Five protons and six neutrons in the 0f7/2 shell with a delta force: bounds on the lowest I = 1/2, T = 1/2 level

Five protons and six neutrons occupy one j = 7/2 orbit, a finite basis of 16 states, as in the simplest model of ⁵¹Mn on a ⁴⁰Ca core. In MeV,
H = −2 n₀ − 2.1 n₁ − 0.48 n₂ − 0.99 n₃ − 0.23 n₄ − 0.94 n₅ − 0.12 n₆ − 1.63 n₇,
where n_J counts the pairs of angular momentum J = 0, …, 7 (isospin 1 for even J, 0 for odd). The pair energies are those of an attractive contact force whose spin-triplet strength is 2 times its singlet strength, scaled and rounded. Bound E, the lowest of the three levels with total spin I = 1/2 and isospin T = 1/2.

Bounds are rounded outwards (lower ones down, upper ones up), and the certificate's collected terms down. Gaps and percentages come from the printed numbers.

⟨H⟩ depends only on the mean n_J ≥ 0, so minimizing it under any conditions that every state obeys bounds E from below. There are 11·10/2 = 55 pairs, so E ≥ 55·(−2.1) = −115.5. Written as a sum over pairs, T² fixes Y = n₀ + n₂ + n₄ + n₆ at T(T + 1)/2 + 3·11·9/8 = 75/2. Likewise I² fixes X = 2 n₁ + 6 n₂ + 12 n₃ + 20 n₄ + 30 n₅ + 42 n₆ + 56 n₇ at I(I + 1) + 11·9·j(j + 1) = 3/4 + 6237/4 = 1560. These sum rules give −77.564, at n₀ = 995/42, n₆ = 290/21 and n₇ = 35/2.

The square of the rank-k multipole operator (k = 2, …, 7) can't be negative. Recoupled into pairs, it is G_k = 11 + 2 Σ R_k(J) n_J ≥ 0, with R_k(J) = −8(−1)^J{7/2 7/2 J; 7/2 7/2 k} (a 6j symbol). The isovector one (k ≥ 1) is G′_k = 33 + 2 (Σ_(J even) − 3 Σ_(J odd)) R_k(J) n_J ≥ 0. The five holes form pairs too. In a channel of w = 2J + 1 (singlet) or 3(2J + 1) (triplet) states, reordering the operators counts h_J = n_J + w(1 − 2·11/16) ≥ 0 of them, so n₀ ≥ 9/8, n₁ ≥ 9/8, n₂ ≥ 45/8, n₃ ≥ 21/8, n₄ ≥ 81/8, n₅ ≥ 33/8, n₆ ≥ 117/8 and n₇ ≥ 45/8. The SO(5) quasi-spin Casimir gives n₀ = [(11 − v)(11 − v)/4 + t(t + 1) − 3/4]/8 at seniority v and reduced isospin t. State counting allows (v, t) = (3, 1/2) and (5, 1/2), with n₀ = 2 and 9/8, so n₀ ≤ 2.

Of these 22 inequalities the minimum violates 14. Each step imposes the violated one that raises the bound most. Only the closest runners-up are named, and bounds come from the unrounded minima.
1. Imposing n₀ ≤ 2 gives E ≥ −45.895, at n₀ = 2, n₂ = 911/36, n₆ = 367/36 and n₇ = 35/2. In its place, G₅ (which was −39) would give −60.016, G₇ (which was −36) would give −60.345 and G′₃ (which was −51) would give −61.670.
2. Imposing n₅ ≥ 33/8 gives E ≥ −41.977, at n₀ = 2, n₂ ≈ 22.33, n₅ = 33/8, n₆ ≈ 13.17 and n₇ = 107/8. In its place, n₃ ≥ 21/8 would give −43.060, n₄ ≥ 81/8 would give −44.782 and G₄ (which was −6.2) would give −45.159.
3. Imposing n₃ ≥ 21/8 gives E ≥ −39.142, at n₀ = 2, n₂ ≈ 19.12, n₃ = 21/8, n₅ = 33/8, n₆ ≈ 16.38 and n₇ = 43/4. In its place, n₄ ≥ 81/8 would give −40.863.
4. Imposing n₄ ≥ 81/8 gives E ≥ −38.028, at n₀ = 2, n₂ = 931/72, n₃ = 21/8, n₄ = 81/8, n₅ = 33/8, n₆ = 112/9 and n₇ = 43/4. In its place, G₄ (which was −5.8) would give −38.457.
5. G′₁ = 33 − (126 n₀ − 354 n₁ + 102 n₂ − 234 n₃ + 46 n₄ − 18 n₅ − 42 n₆ + 294 n₇)/63 is −30.3 there. Imposing G′₁ ≥ 0 gives E ≥ −37.873, at n₀ = 2, n₁ ≈ 2.21, n₂ ≈ 9.62, n₃ = 21/8, n₄ = 81/8, n₅ = 33/8, n₆ ≈ 15.76 and n₇ ≈ 8.54. In its place, G₇ (which was −5.3) would give −37.902.
Now all 22 hold. For a certificate, subtract the conditions with rounded multipliers, collect terms, and give all 55 pairs the lowest coefficient:
H ≥ H − 1.46 (2 − n₀) − 0.9163 h₅ − 1.023 h₃ − 0.11 h₄ − 0.0051042 G′₁ − 1.6182 (Y − 75/2) − 0.0096759 (X − 1560)
≥ 80.26732 − 2.14800 n₀ − 2.14804 n₁ − 2.14800 n₂ − 2.14807 n₃ − 2.14800 n₄ − 2.14804 n₅ − 2.14800 n₆ − 2.14804 n₇
≥ 80.26732 − 55·2.14807 ≥ −37.877. The unrounded certificate, which isn't printed, proves the stronger −37.873.
Leaving out one group at a time, the linear program falls to −40.094 without seniority, to −39.360 without the hole pairs and to −37.902 without the G′_k, and can spare the even-rank G_k or the odd-rank G_k.

Trial states in this sector bound E from above. One of greatest G₂, with n_J ≈ 1.53, 1.69, 7.36, 3.84, 13.17, 4.45, 15.44, 7.52, gives E ≤ −35.271. The best I = 1/2, T = 1/2 vector in 133 determinants (0.2 s), with n_J ≈ 1.77, 1.64, 6.96, 4.01, 13.08, 4.52, 15.69, 7.33, gives E ≤ −35.381. The best vector's excess of 2.496 MeV over −37.877 comes from the certificate's terms (multiplier times value in the unrounded state), led by 1.023·1.39 for h₃ (57%), 0.9163·0.391 for h₅ (14%), 1.46·0.229 for (2 − n₀) (13%), 0.11·2.95 for h₄ (13%) and 0.0051042·10.3 for G′₁ (2%). The other 1% is rounding and smaller terms.

For O of the form a†a†a† (T1) or a†a†a (T2), the three-body terms of O†O + OO† ≥ 0 cancel, which leaves 37 matrix conditions on the n_J, of size ≤ 8. Step 5 violates nine, above all T2 at rank 9/2 and isospin 1/2. That one implies −28 n₀ + 88 n₁ − 43 n₂ + 159 n₃ − 12 n₄ + 54 n₅ + 16 n₆ − 67 n₇ ≥ 0, where step 5 has −77, and this cut alone gives −37.851. With all 37, a minimum (uncertified) has n_J ≈ 2.00, 2.60, 8.38, 2.63, 11.13, 4.19, 16.00, 8.09.
conditions | E ≥ | gap | time
sum rules | −77.564 | 3288% | <1 ms
linear program | −37.873 | 194% | 4 ms
+ T1 | −37.873 | 194% | 30 ms
+ T2 | −37.677 | 179% | 70 ms
Gaps to the upper bound are shares of the 1.283 MeV of binding below −34.098, the mean energy of all T = 1/2 states. So −37.677 ≤ E ≤ −35.381 MeV, with the lower bound from the T2 row, whose own certificate isn't printed.

Nearby spins have these numbers of levels, two lower bounds and upper bound.
I | levels | linear program | + T1, T2 | E ≤
1/2 | 3 | −37.873 | −37.677 | −35.381
3/2 | 6 | −38.392 | −38.169 | −36.662
5/2 | 8 | −38.344 | −38.113 | −37.286
7/2 | 10 | −39.297 | −38.656 | −37.753
9/2 | 10 | −38.189 | −37.899 | −36.514
11/2 | 10 | −38.082 | −37.745 | −36.677
13/2 | 9 | −37.409 | −37.081 | −35.597
15/2 | 8 | −37.811 | −37.320 | −35.936
The lowest T = 1/2 level lies at or below −37.753. Run on all 14 possible spins, listed or not, the linear program leaves I = 1/2, 3/2, 5/2, 7/2, 9/2, 11/2 or 15/2 for it, the least bound among the rest being −37.409 at I = 13/2. Adding T1 and T2 leaves 3/2 ≤ I ≤ 9/2, the least bound among the rest being −37.745 at I = 11/2.